Error bounds on the electron repulsion of nitrite

Nitrite, NO₂⁻, lies in the yz plane, with z pointing from N along the bisector of its two equal bonds. It has N–O = 1.26 Å and ∠ONO = 116°. Ĥ is the Coulomb Hamiltonian of 10 electrons (14 more are frozen) in 9 orbitals: 3b₂² 1b₁² 4b₂² 1a₂² 6a₁² of Hartree–Fock (RHF) in aug-cc-pVDZ, and the span of their 4 most occupied MP2 natural virtuals. Its rounded integrals define a finite-basis problem, not the continuum one. Energies are in mEh, with totals counted from E(RHF) = −204.120 Eh. The Fock levels are 3b₂ −430 (78% on O), 1b₁ −388 (58% on O), 4b₂ −213 (100% on O), 1a₂ −189 (100% on O), 6a₁ −161 (66% on O), 2b₁ 504 (55% on N), 5b₂ 989 (54% on N), 7a₁ 995 and 8a₁ 1095. Percentages are uncertified weights of orbitals on sets of like atoms and, below, of vectors in excitations i → a of the RHF determinant (only the largest are listed).

ψ is the lowest of 1374 ¹A₁ states (in C₂v), and A is the electron repulsion, Σ1/r_ij over pairs of the 10 active electrons (in Eh). Operators are projected on these states. Enclose ⟨A⟩ in ψ from the means E, a and standard deviations σ, Δ of Ĥ, A in trial states φ: the normalized Møller–Plesset wavefunctions through a given order. A sharp floor under the second level may be used. Bounds are rounded outwards. Widths are taken from the printed bounds; other table entries, intermediate steps and diagnostics use unrounded values.

As an exception, ratios quoted in the text come from the printed numbers. Bounds on sin θ are rounded up, and the worst-case cos θ down.

On the ¹A₁ states, verified factorizations give A₋ = 16.95 ≤ A ≤ A₊ = 24.1. The determinant's Δ² = 1.07² is 48% 6a₁ → 8a₁, 14% 6a₁ → 7a₁ and 7.5% 1b₁ → 2b₁, and its σ² = 479² is 12% 4b₂ 1a₂ → 2b₁ 8a₁, 11% 3b₂ 1a₂ → 2b₁ 7a₁ and 10% 3b₂ 1b₁ → 2b₁ 5b₂. The second ¹A₁ level (64% 1b₁ → 2b₁), rounded down, is β = 416. A verified Cholesky factorization of Ĥ − β plus a rank-one term proves that only ψ lies below it (this step needs the whole matrix, and is not timed below).

Write ψ = φ cos θ + χ sin θ, with χ ⊥ φ. Any admixture of levels above β adds to the spread of φ's energy, so (Temple, Eckart) tan θ ≤ σ/(β − E), which for order 1 is 193.8/(416 + 104.6): at worst, sin θ = 0.3489 and cos θ = 0.9371. If B ⪰ 0 has mean b in φ, Cauchy–Schwarz gives ⟨B⟩ ≥ ⟨ψ|B|φ⟩²/b ≥ (b cos θ − Δ sin θ)²/b for a positive bracket (Weinhold). Here a = 18.756 and Δ = 0.9495. For B = A − 16.95 the bracket is 1.806×0.9371 − 0.9495×0.3489 = 1.361, so ⟨A⟩ ≥ 16.95 + 1.361²/1.806 ≈ 17.97. For B = 24.1 − A the bracket is 5.344×0.9371 − 0.9495×0.3489 = 4.677, so ⟨A⟩ ≤ 24.1 − 4.677²/5.344 ≈ 20.01.

The same steps for each trial state, with the milliseconds taken to find it, give:
φ | dimension | ms | E | σ | a | Δ | sin θ ≤ | lower | upper
RHF | 1 | <0.1 | 0.0 | 479 | 18.907 | 1.07 | 0.756 | 17.06 | 22.80
order 1 | 67 | 1 | −104.6 | 194 | 18.756 | 0.949 | 0.349 | 17.97 | 20.01
order 2 | 720 | 2 | −116.2 | 75.8 | 18.712 | 0.916 | 0.142 | 18.43 | 19.08
order 3 | 1328 | 3 | −117.9 | 31.5 | 18.712 | 0.913 | 0.0589 | 18.59 | 18.84
order 4 | 1374 | 3 | −118.2 | 13.8 | 18.710 | 0.910 | 0.0260 | 18.662 | 18.761
order 6 | 1374 | 5 | −118.2 | 2.98 | 18.710 | 0.910 | 0.00558 | 18.699 | 18.721
order 8 | 1374 | 6 | −118.2 | 0.682 | 18.7098 | 0.910 | 0.00128 | 18.7074 | 18.7122

The RHF value, 18.90698, is first excluded by order 3, and order 8 proves that correlation in this space lowers ⟨A⟩ by 0.1947 to 0.1996 Eh. The width at order 8 is 2.4% of 0.197, the distance from RHF's 18.907 to the uncertified true 18.710.

Diagonalization (uncertified) gives E₀ = −118.23 and ⟨A⟩ = 18.70976, and locates the slack. For some of the trial states, the table compares the bound on sin θ that an exact E₀ would allow with the true value, and then shows what the error χ is made of and how much it changes ⟨A⟩:
φ | E − E₀ | Eckart's √((E − E₀)/(β − E₀)) | true sin θ | χ | unsigned cosine of χ and (A − a)φ | linear term, sin 2θ ⟨χ, Aφ⟩ | ⟨A⟩ − a
order 1 | 14 | 0.16 | 0.098 | 56% singles | 0.29 | −0.054 | −0.046
order 2 | 2.0 | 0.062 | 0.037 | 43% doubles | 0.044 | −0.0030 | −0.0020
order 3 | 0.35 | 0.026 | 0.016 | 43% singles | 0.065 | −0.0019 | −0.0018
order 4 | 0.066 | 0.012 | 0.0070 | 47% doubles | 0.030 | −0.00038 | −0.00034
order 6 | 0.0029 | 0.0024 | 0.0014 | 54% doubles | 0.027 | −7.0×10⁻⁵ | −6.8×10⁻⁵

At order 2, the bound on sin θ is 3.8 times the truth: it allows for an error only 534 above E₀, while the root-mean-square excitation is 2030.

With order 8's sin θ ≤ 0.00128, other observables are bounded too:
observable | range | RHF | a | Δ | lower | upper
occupation of 2b₁, the number of electrons in that orbital | [0, 2] | 0 | 0.0775 | 0.342 | 0.0766 | 0.0784
electric field gradient at O, Σq(3x² − r²)/r⁵ over all other charges q, about that nucleus, averaged over the 2 such atoms (in a.u.) | [−7.1, 11.8] | 0.424 | 0.639 | 2.24 | 0.632 | 0.645

Varying ∠ONO, with new orbitals, order 8 gives:
∠ONO | β − E | σ | sin θ ≤ | range | a | Δ | lower | upper
90° | 508 | 0.607 | 0.00120 | [17.8, 24.34] | 19.3789 | 0.900 | 19.3767 | 19.3811
116° | 534 | 0.682 | 0.00128 | [16.95, 24.1] | 18.7098 | 0.910 | 18.7074 | 18.7122
120° | 535 | 0.678 | 0.00127 | [16.82, 24.05] | 18.6337 | 0.916 | 18.6314 | 18.6361

So ⟨A⟩ falls at each step from 90° to 120°.